Ground state of 12 particles with the inverse-cube repulsion 1/r³ in a 3D quartic trap

12 identical classical particles move in 3 dimensions, each with the energy U = ρ⁴/4 at distance ρ from the centre. Each of the 66 pairs adds v = 1/r³, with r the straight-line distance. Enclose the lowest energy E₀ over all configurations.

Bounds are rounded outwards (lower ones down, upper ones up). Gaps come from the printed bounds.

The tangent in r² at r = 1.87 gives v ≥ 0.3823 − 0.065597r² (rounded outwards). As Σ_pairs r² ≤ 12 Σρ², each particle is left with U − 0.787164ρ² ≥ −0.61963, and E₀ ≥ 17.79.

The best of 600 numerical descents (point group Ih), with its particles grouped by ρ, and with distances and energies from the unrounded positions:
particles | ρ | nearest r | ΣU | Σv within
12 | 1.35 | 1.419 | 9.95769 | 13.27692
The total, verified and rounded up, gives E₀ ≤ 23.2347.

Let K(x, x′) = Σ_m K_m(ρ, ρ′) P_m(cos γ), with Legendre polynomials of the angle γ at the centre. If each K_m is a positive semidefinite form in a few functions of ρ, then Σ_ij K, with i = j included, is a sum of squares. Subtracting it and sharing the one-body terms among the pairs gives E₀ ≥ 66 min [v − 2K(x, x′) + W(x) + W(x′)] with W = [U − K(x, x)]/11. With functions adapted to the trial configuration above, a semidefinite program picks K at sampled positions, and the minimum is then bounded rigorously on small cells, and far out by the growth of U. Its dual, the relaxed optimum, is a pair distribution that no configuration need have. The table gives its (uncertified) particle count and mean ρ. Gaps are relative to 12a|v′(a)| = 12.6, with a = 1.42 the median nearest distance.
functions for m = 0, 1, … | relaxed optimum | lower bound | gap | seconds
3 1 1 | 12 at 1.28 | 20.25 | 24% | 5.5
4 2 1 1 | 12 at 1.33 | 22.676 | 4.4% | 4.8
4 2 2 1 1 1 | 12 at 1.34 | 23.2079 | 0.21% | 6.6
5 3 3 2 2 1 1 1 | 12 at 1.35 | 23.2314 | 0.026% | 7.7

A harmonic costs nothing on a thin shell where its own sum vanishes. On the trial's largest row, the unrounded angles give Σ_ij P_m(cos γ) = 0, 0, 0, 0, 0, 63.36, 0 for m = 1 to 7. Most of the best kernel's gap of 0.0033 is lost in passing from sampled positions to whole cells.

In all, 23.2314 ≤ E₀ ≤ 23.2347, a gap of 0.026% against the tangent's 43%.